Building the Kantorovich potential of four electrons on 6 sites of a square lattice

A finite lattice model has four electrons, at most two per site. The sites are A (0,0), B (1,0), C (2,0), D (0,1), E (1,1), F (0,2):

  A B C
  D E
  F

The Coulomb pair energy 36/r is rounded to w = 36, 25, 18, 16, 13 at squared distances r² = 1, 2, 4, 5, 8. A pair on one site has w = 110. The mean occupations are ρ = A 0.5, B 0.7, C 0.8, D 0.65, E 0.6, F 0.75. A plan is a mixture of configurations (lists of occupied sites) with these means, and V is the least mean repulsion of any plan. No quantum state with these occupations has less.

The pair energies are
    A   B   C   D   E   F
A 110  36  18  36  25  18
B     110  36  25  36  16
C         110  16  25  13
D             110  36  36
E                 110  25
F                     110

Given any potential u on the sites, call a configuration's repulsion minus its sum of u its net energy. If c is the lowest of the 90 net energies, averaging gives V ≥ c + Σ u_i ρ_i. Start from the Hartree potential Σ_j w_ij ρ_j, rounded: u = A 147, B 174, C 157, D 168, E 166, F 152. The lowest is BCDF, with c = 142 − 174 − 157 − 168 − 152 = −509, so V ≥ −509 + 643.7 = 134.7.

If every lowest configuration has at most k electrons in a set S, but ρ(S) > k, raising u on S by δ gains δ(ρ(S) − k), until a fuller configuration ties. Each step scans many sets for an S with a large gain. It lists the configurations that are lowest, then one that ties with them soonest and its present net energy.
1. S = ABE has ρ = 1.8 but gets 1 from BCDF. ACEF has 2 there, at 124 − 147 − 157 − 166 − 152 = −498, so δ = 11. Now u = (158, 185, 157, 168, 177, 152), c = −520, V ≥ 143.5.
2. S = AD has ρ = 1.15 but gets at most 1 from ACEF, BCDF, BCEF. ACDE has 2 there, at 156 − 158 − 157 − 168 − 177 = −504, so δ = 16. Now u = (174, 185, 157, 184, 177, 152), c = −536, V ≥ 145.9.
3. S = BE has ρ = 1.3 but gets 1 from ACDE, ACEF, BCDF. ABEF has 2 there, at 156 − 174 − 185 − 177 − 152 = −532, so δ = 4. Now u = (174, 189, 157, 184, 181, 152), c = −540, V ≥ 147.1.
4. S = BCE has ρ = 2.1 but gets 2 from ABEF, ACDE, ACEF, BCDF. BCDE has 3 there, at 174 − 189 − 157 − 184 − 181 = −537, so δ = 3. Now u = (174, 192, 160, 184, 184, 152), c = −546, V ≥ 147.4.

The lowest configurations can now be mixed into ρ, and such a plan attains the bound:
probability | configuration | repulsion | sum of u
0.4 | BCDF | 36 + 25 + 16 + 16 + 13 + 36 = 142 | 688
0.2 | ABEF | 36 + 25 + 18 + 36 + 16 + 25 = 156 | 702
0.15 | ACDE | 18 + 36 + 25 + 16 + 25 + 36 = 156 | 702
0.15 | ACEF | 18 + 25 + 18 + 25 + 13 + 25 = 124 | 670
0.1 | BCDE | 36 + 25 + 36 + 16 + 25 + 36 = 174 | 720
Hence V = 0.4·142 + 0.2·156 + 0.15·156 + 0.15·124 + 0.1·174 = 147.4, which is 174.24 below the mean field, ½Σ_ij w_ij ρ_i ρ_j = 321.64. Relative to that 174.24, the gap was 7.3% initially, 2.2% after step 1, 0.86% after step 2 and 0.17% after step 3.

A state with this density exceeds V by its mean net energy above c. The next configurations are ABCD (3 above), ABCF (5 above), ABDE (6 above), BDEF (8 above), BCEF (9 above) and ABDF (11 above). So any state with this density, quantum or classical, whose repulsion is at most 147.7 has at least 90% of its probability on the five lowest ones.